Staging in an intercalation compound, with V₁, V₂, V₃, V₄ and μ

Each gallery of an infinite layered host is empty or full, n = 0 or 1. The energy is the sum over i of w = V₁nᵢ₋₁nᵢ + V₂nᵢ₋₂nᵢ + V₃nᵢ₋₃nᵢ + V₄nᵢ₋₄nᵢ − μnᵢ. Bound the least energy per gallery, E₀, over all sequences, for (V₁, V₂, V₃, V₄, μ) = (−1, 5, −1, 5, 7), (3, 3, 2, 2, 8), (−1, 3, 2, 2, 5) and (−3, 3, −1, 3, 4).

A sequence is a walk v → v′ on 16 states, the last four symbols, and w(x) is the cost of appending x. For any function u, u(v′) − u(v) telescopes, so E₀ ≥ min [w + u(v′) − u(v)] over all steps. Any cycle's mean cost is an upper bound, and the best u reaches the minimum mean cycle.

For (−1, 5, −1, 5, 7), no step is cheaper than appending 1 to 0101, so E₀ ≥ −1 − 1 − 7 = −9. Howard's policy iteration chooses one step p from each state, at first the cheapest. It keeps the best cycle, reroutes the states that miss it, and solves u(v) = w − (cycle mean) + u(v′) along p. The next round takes the steps of least w + u(v′). The table gives each round's p, after rerouting, and its u.

v | w(0) | w(1) | p₁ | u₁ | p₂ | u₂ | p₃ | u₃
0000 | 0 | −7 | 1 | −19/3 | 1 | −11/3 | 1 | −4
0001 | 0 | −8 | 0 | −5/3 | 1 | 2/3 | 1 | 1/4
0010 | 0 | −2 | 1 | −4 | 0 | 0 | 1 | 0
0011 | 0 | −3 | 1 | 0 | 1 | 6 | 0 | 11/2
0100 | 0 | −8 | 1 | −22/3 | 1 | −8/3 | 1 | −5/2
0101 | 0 | −9 | 1 | −13/3 | 1 | −4/3 | 1 | −3/4
0110 | 0 | −3 | 1 | 0 | 1 | 7/3 | 1 | 11/4
0111 | 0 | −4 | 1 | 2/3 | 1 | 19/3 | 1 | 23/4
1000 | 0 | −2 | 1 | −4/3 | 0 | −1 | 0 | −5/4
1001 | 0 | −3 | 0 | −5/3 | 0 | 8/3 | 0 | 11/4
1010 | 0 | 3 | 0 | −5 | 0 | 0 | 0 | 1/4
1011 | 0 | 2 | 0 | 7/3 | 0 | 5 | 0 | 11/2
1100 | 0 | −3 | 1 | −7/3 | 1 | 7/3 | 0 | 3/2
1101 | 0 | −4 | 1 | 2/3 | 0 | 8/3 | 0 | 3
1110 | 0 | 2 | 0 | 0 | 0 | 5 | 0 | 17/4
1111 | 0 | 1 | 0 | 7/3 | 0 | 23/3 | 0 | 7

Gaps are relative to the full range of the energy per gallery, from the minimum to the maximum mean cycle, 17/4.
Round 1: repeating (110) gives E₀ ≤ −7/3. The worst step, 0001 → 0011, gives E₀ ≥ −8 + 5/3 = −19/3, a gap of 94%.
Round 2: repeating (010) gives E₀ ≤ −8/3. The worst step, 0011 → 0110, gives E₀ ≥ 7/3 − 6 = −11/3, a gap of 24%.
Round 3: repeating (11010010) gives E₀ ≤ −11/4. Take u = u₃. Then no excess Δ = w + u(v′) − u(v) + 11/4 is negative:

v | u | Δ(0) | Δ(1)
0000 | −4 | 11/4 | 0
0001 | 1/4 | 5/2 | 0
0010 | 0 | 1/4 | 0
0011 | 11/2 | 0 | 0
0100 | −5/2 | 4 | 0
0101 | −3/4 | 15/4 | 0
0110 | 11/4 | 3/2 | 0
0111 | 23/4 | 5/4 | 0
1000 | −5/4 | 0 | 9/4
1001 | 11/4 | 0 | 5/2
1010 | 1/4 | 0 | 19/4
1011 | 11/2 | 0 | 5
1100 | 3/2 | 0 | 1
1101 | 3 | 0 | 5/4
1110 | 17/4 | 0 | 7/2
1111 | 7 | 0 | 15/4

Δ vanishes along 1111 → 1110 → 1100 → 1000 → 0000 → 0001 → 0011 → 0111 → 1111, which repeats (00001111), with spacings 5, 1, 1 and 1, so E₀ = (3V₁ + 2V₂ + V₃ − 4μ)/8 = −11/4. The only other such cycle, (00101101), shares no state with it, so there is no residual entropy. Now vary μ alone. As E₀ is concave, certificates at the crossings and limits (not shown) prove the whole table.

a ground state | E₀ | range
(0) | 0 | μ ≤ −1
(001) | (−1 − μ)/3 | −1 ≤ μ ≤ 13/2
(00001111) | (3 − 2μ)/4 | 13/2 ≤ μ ≤ 19/2
(011) | (7 − 2μ)/3 | 19/2 ≤ μ ≤ 17
(1) | 8 − μ | μ ≥ 17

For (3, 3, 2, 2, 8), no step is cheaper than appending 1 to 0000, so E₀ ≥ −8.

v | w(0) | w(1)
0000 | 0 | −8
0001 | 0 | −5
0010 | 0 | −5
0011 | 0 | −2
0100 | 0 | −6
0101 | 0 | −3
0110 | 0 | −3
0111 | 0 | 0
1000 | 0 | −6
1001 | 0 | −3
1010 | 0 | −3
1011 | 0 | 0
1100 | 0 | −4
1101 | 0 | −1
1110 | 0 | −1
1111 | 0 | 2

Write the state as abde. A linear program finds the best polynomial u of each degree.
Karp's algorithm finds the cycle (00011), which gives E₀ ≤ −11/5. Gaps are relative to the full range, 21/5.
Degree 1, 4 coefficients: u = d + 4e gives E₀ ≥ −4, a gap of 43%.
Degree 2, 10 coefficients: u = (25a + 41b + 61d + 80e − 9ab − 13ad − 12ae − 16bd − 22be − 23de)/14 gives E₀ ≥ −16/7, a gap of 2.0%.
Degree 3, 14 coefficients: u = (10a + 17b + 25d + 29e − 6ab − 7ad − 3ae − 10bd − 7be − 11de + 3abd − 4abe)/5 gives E₀ ≥ −11/5. Then no excess Δ = w + u(v′) − u(v) + 11/5 is negative:

v | u | Δ(0) | Δ(1)
0000 | 0 | 11/5 | 0
0001 | 29/5 | 7/5 | 0
0010 | 5 | 3/5 | 0
0011 | 43/5 | 0 | 1/5
0100 | 17/5 | 4/5 | 0
0101 | 39/5 | 0 | 0
0110 | 32/5 | 0 | 0
0111 | 43/5 | 0 | 4/5
1000 | 2 | 1/5 | 0
1001 | 36/5 | 0 | 3/5
1010 | 28/5 | 0 | 7/5
1011 | 43/5 | 0 | 11/5
1100 | 21/5 | 0 | 6/5
1101 | 36/5 | 3/5 | 13/5
1110 | 32/5 | 0 | 2
1111 | 36/5 | 7/5 | 21/5

Δ vanishes along 0011 → 0110 → 1100 → 1000 → 0001 → 0011, which repeats (00011), with spacings 4 and 1, so E₀ = (V₁ + V₄ − 2μ)/5 = −11/5. The only other such cycle, (00101), shares no state with it, so there is no residual entropy. Now vary μ alone.

a ground state | E₀ | range
(0) | 0 | μ ≤ 0
(00001) | −μ/5 | 0 ≤ μ ≤ 15/4
(000011) | (3 − 2μ)/6 | 15/4 ≤ μ ≤ 15/2
(00011) | (5 − 2μ)/5 | 15/2 ≤ μ ≤ 25/3
(000111) | (11 − 3μ)/6 | 25/3 ≤ μ ≤ 35/3
(00111) | (15 − 3μ)/5 | 35/3 ≤ μ ≤ 25/2
(001111) | (23 − 4μ)/6 | 25/2 ≤ μ ≤ 65/4
(01111) | (30 − 4μ)/5 | 65/4 ≤ μ ≤ 20
(1) | 10 − μ | μ ≥ 20

For (−1, 3, 2, 2, 5), no step is cheaper than appending 1 to 0001, so E₀ ≥ −1 − 5 = −6.

v | w(0) | w(1) | p₁ | u₁ | p₂ | u₂ | p₃ | u₃
0000 | 0 | −5 | 1 | −8 | 1 | 0 | 1 | 0
0001 | 0 | −6 | 1 | −9/2 | 1 | 3 | 1 | 3
0010 | 0 | −2 | 1 | −1 | 0 | 6 | 0 | 6
0011 | 0 | −3 | 1 | 0 | 1 | 7 | 1 | 7
0100 | 0 | −3 | 1 | −4 | 0 | 4 | 0 | 4
0101 | 0 | −4 | 1 | −1/2 | 0 | 8 | 1 | 6
0110 | 0 | 0 | 0 | −1/2 | 0 | 6 | 0 | 6
0111 | 0 | −1 | 1 | 3/2 | 0 | 8 | 0 | 8
1000 | 0 | −3 | 1 | −6 | 0 | 2 | 0 | 2
1001 | 0 | −4 | 1 | −5/2 | 1 | 5 | 1 | 5
1010 | 0 | 0 | 0 | −5/2 | 0 | 6 | 0 | 6
1011 | 0 | −1 | 1 | 2 | 0 | 8 | 0 | 8
1100 | 0 | −1 | 1 | −2 | 0 | 4 | 0 | 4
1101 | 0 | −2 | 1 | 3/2 | 0 | 8 | 0 | 8
1110 | 0 | 2 | 0 | −1/2 | 0 | 6 | 0 | 6
1111 | 0 | 1 | 0 | 1 | 0 | 8 | 0 | 8

Gaps are relative to the full range, 3.
Round 1: repeating (110011) gives E₀ ≤ −3/2. A worst step, 1100 → 1000, gives E₀ ≥ −6 + 2 = −4, a gap of 83%.
Round 2: repeating (1110000) gives E₀ ≤ −2. The worst step, 0101 → 1011, gives E₀ ≥ −4 + 8 − 8 = −4, a gap of 67%.
Round 3: repeating (1110000) gives E₀ ≤ −2. Take u = u₃. Then no excess Δ = w + u(v′) − u(v) + 2 is negative:

v | u | Δ(0) | Δ(1)
0000 | 0 | 2 | 0
0001 | 3 | 5 | 0
0010 | 6 | 0 | 0
0011 | 7 | 1 | 0
0100 | 4 | 0 | 0
0101 | 6 | 2 | 0
0110 | 6 | 0 | 4
0111 | 8 | 0 | 1
1000 | 2 | 0 | 0
1001 | 5 | 3 | 0
1010 | 6 | 0 | 2
1011 | 8 | 0 | 1
1100 | 4 | 0 | 2
1101 | 8 | 0 | 0
1110 | 6 | 0 | 6
1111 | 8 | 0 | 3

Δ vanishes along 0111 → 1110 → 1100 → 1000 → 0001 → 0011 → 0111, which repeats (000111), with spacings 4, 1 and 1, so E₀ = (2V₁ + V₂ + V₄ − 3μ)/6 = −2. Other cycles, such as (0000111), have no excess either. In all, 8 steps on 7 states lie on such cycles. The largest eigenvalue of their adjacency matrix is the root 1.1128 of x⁷ − x − 1, whose logarithm, 0.107, is the residual entropy per gallery. Now vary μ alone.

a ground state | E₀ | range
(0) | 0 | μ ≤ −1/2
(000011) | (−1 − 2μ)/6 | −1/2 ≤ μ ≤ 13/4
(0000111) | (1 − 3μ)/7 | 13/4 ≤ μ ≤ 5
(000111) | (1 − μ)/2 | 5 ≤ μ ≤ 7
(0001111) | (7 − 4μ)/7 | 7 ≤ μ ≤ 35/4
(001111) | (11 − 4μ)/6 | 35/4 ≤ μ ≤ 25/2
(1) | 6 − μ | μ ≥ 25/2

For (−3, 3, −1, 3, 4), no step is cheaper than appending 1 to 0101, so E₀ ≥ −3 − 1 − 4 = −8.

v | w(0) | w(1) | p₁ | u₁ | p₂ | u₂ | p₃ | u₃ | p₄ | u₄
0000 | 0 | −4 | 1 | −12 | 1 | −6 | 1 | −6 | 1 | −6
0001 | 0 | −7 | 1 | −10 | 1 | −9/2 | 1 | −9/2 | 1 | −9/2
0010 | 0 | −1 | 1 | −7 | 0 | −3/2 | 0 | −3/2 | 0 | −3/2
0011 | 0 | −4 | 1 | −5 | 1 | 0 | 1 | 0 | 1 | 0
0100 | 0 | −5 | 1 | −10 | 1 | −4 | 1 | −4 | 1 | −4
0101 | 0 | −8 | 1 | −8 | 1 | −3/2 | 1 | −5/2 | 1 | −5/2
0110 | 0 | −2 | 1 | −5 | 1 | 3/2 | 1 | 3/2 | 1 | 1
0111 | 0 | −5 | 1 | −3 | 1 | 3/2 | 1 | 3/2 | 1 | 3/2
1000 | 0 | −1 | 1 | −9 | 0 | −7/2 | 0 | −7/2 | 0 | −7/2
1001 | 0 | −4 | 1 | −7 | 1 | −3/2 | 1 | −3/2 | 1 | −3/2
1010 | 0 | 2 | 0 | −8 | 0 | −3/2 | 0 | −3/2 | 0 | −3/2
1011 | 0 | −1 | 1 | −2 | 0 | 4 | 1 | 3 | 1 | 3
1100 | 0 | −2 | 1 | −7 | 1 | −1 | 1 | −1 | 1 | −1
1101 | 0 | −5 | 1 | −5 | 0 | 1 | 0 | 1 | 1 | 1/2
1110 | 0 | 1 | 0 | −5 | 0 | 3/2 | 0 | 3/2 | 0 | 3/2
1111 | 0 | −2 | 1 | 0 | 0 | 4 | 0 | 4 | 0 | 4

Gaps are relative to the full range, 7/2.
Round 1: repeating (1) gives E₀ ≤ −2. The worst step, 1111 → 1110, gives E₀ ≥ −5, a gap of 86%.
Round 2: repeating (110011) gives E₀ ≤ −5/2. The worst step, 1011 → 0111, gives E₀ ≥ −1 + 3/2 − 4 = −7/2, a gap of 29%.
Round 3: repeating (110011) gives E₀ ≤ −5/2. The worst step, 1101 → 1011, gives E₀ ≥ −5 + 3 − 1 = −3, a gap of 14%.
Round 4: repeating (110011) gives E₀ ≤ −5/2. Take u = u₄. Then no excess Δ = w + u(v′) − u(v) + 5/2 is negative:

v | u | Δ(0) | Δ(1)
0000 | −6 | 5/2 | 0
0001 | −9/2 | 11/2 | 0
0010 | −3/2 | 0 | 1/2
0011 | 0 | 7/2 | 0
0100 | −4 | 3 | 0
0101 | −5/2 | 7/2 | 0
0110 | 1 | 1/2 | 0
0111 | 3/2 | 5/2 | 0
1000 | −7/2 | 0 | 1/2
1001 | −3/2 | 5/2 | 0
1010 | −3/2 | 0 | 7/2
1011 | 3 | 1/2 | 0
1100 | −1 | 0 | 0
1101 | 1/2 | 1/2 | 0
1110 | 3/2 | 0 | 5/2
1111 | 4 | 0 | 1/2

Δ vanishes along 1111 → 1110 → 1100 → 1001 → 0011 → 0111 → 1111, which repeats (001111), with spacings 3, 1, 1 and 1, so E₀ = (3V₁ + 2V₂ + 2V₃ + 2V₄ − 4μ)/6 = −5/2. Other cycles, such as (00001111), have no excess either. In all, 10 steps on 9 states lie on such cycles. The largest eigenvalue of their adjacency matrix is the root 1.1049 of x⁸ − x² − 1, whose logarithm, 0.100, is the residual entropy per gallery. Now vary μ alone.

a ground state | E₀ | range
(0) | 0 | μ ≤ −3/2
(000011) | (−3 − 2μ)/6 | −3/2 ≤ μ ≤ 0
(00001111) | (−1 − μ)/2 | 0 ≤ μ ≤ 4
(001111) | (1 − 4μ)/6 | 4 ≤ μ ≤ 11/2
(1) | 2 − μ | μ ≥ 11/2